Frustrating spins 1/2 and 1 on an 8-site fragment of the triangular lattice

Sites 1, 4, 5, 6, 7 have spin s = 1; sites 2, 3, 8 have spin s = 1/2. H = Σ J Sᵢ·Sⱼ over 9 bonds:
J = 1 on 1–2, 1–3, 2–4, 3–4, 3–5, 5–6, 6–7, 7–8
J = x on 2–3
As x rises from 0, bound the first point x* at which the ground state's total spin changes.

Bounds are rounded outwards (lower ones down, upper ones up), and the intercepts and slopes of the states' lines are rounded up.

Write H = A + xB. For x ≤ 0, Lieb–Mattis applies to the sublattices {1,4,5,7} and {2,3,6,8}, of spins 4×1 = 4 and 3×1/2 + 1 = 5/2, so S = 3/2. Let E be the lowest energy with S = 3/2, and F that of the other 6 sectors. Certified diagonalization (<0.1 s) gives, at x = 0:
S | multiplets | energy ≥ | slope ⟨B⟩ ≤
1/2 | 72 | −6.721 | 0.241
3/2 | 106 | −7.241 | 0.232
5/2 | 94 | −6.225 | 0.229
7/2 | 58 | −4.219 | 0.231
9/2 | 25 | −1.851 | 0.107
The 2 sectors left out have energy ≥ 1.219.

Split B into solvable pieces:
  S₂·S₃ ≥ −(1/2)×(1/2 + 1) = −0.75
So B ≥ −0.75. By Weyl, F ≥ −6.721 − 0.75x while E's state at x = 0 gives E ≤ −7.24 + 0.232x, so x* ≥ 0.519/0.982 ≥ 0.528.

E and F are concave, so they lie above their chords and below their states' lines ⟨A⟩ + x⟨B⟩. The spin holds while one of E's lines is under F's chords, and has changed once one of F's lines is under E's chords.
x = 2: E ≥ −6.821 with line −7.144 + 0.163x, and F ≥ −6.26 (S = 1/2) with line −6.683 + 0.212x.
  [0, 2] is safe: at worst, where two of E's lines meet at 0.096/0.069, −6.917 < −6.401.

So S = 3/2 for every x up to 2, and x* is larger, if it exists. Classical spins start to cant near 2.00. Further diagonalization finds a ground state with S = 3/2 at x = 3, 5 and 10.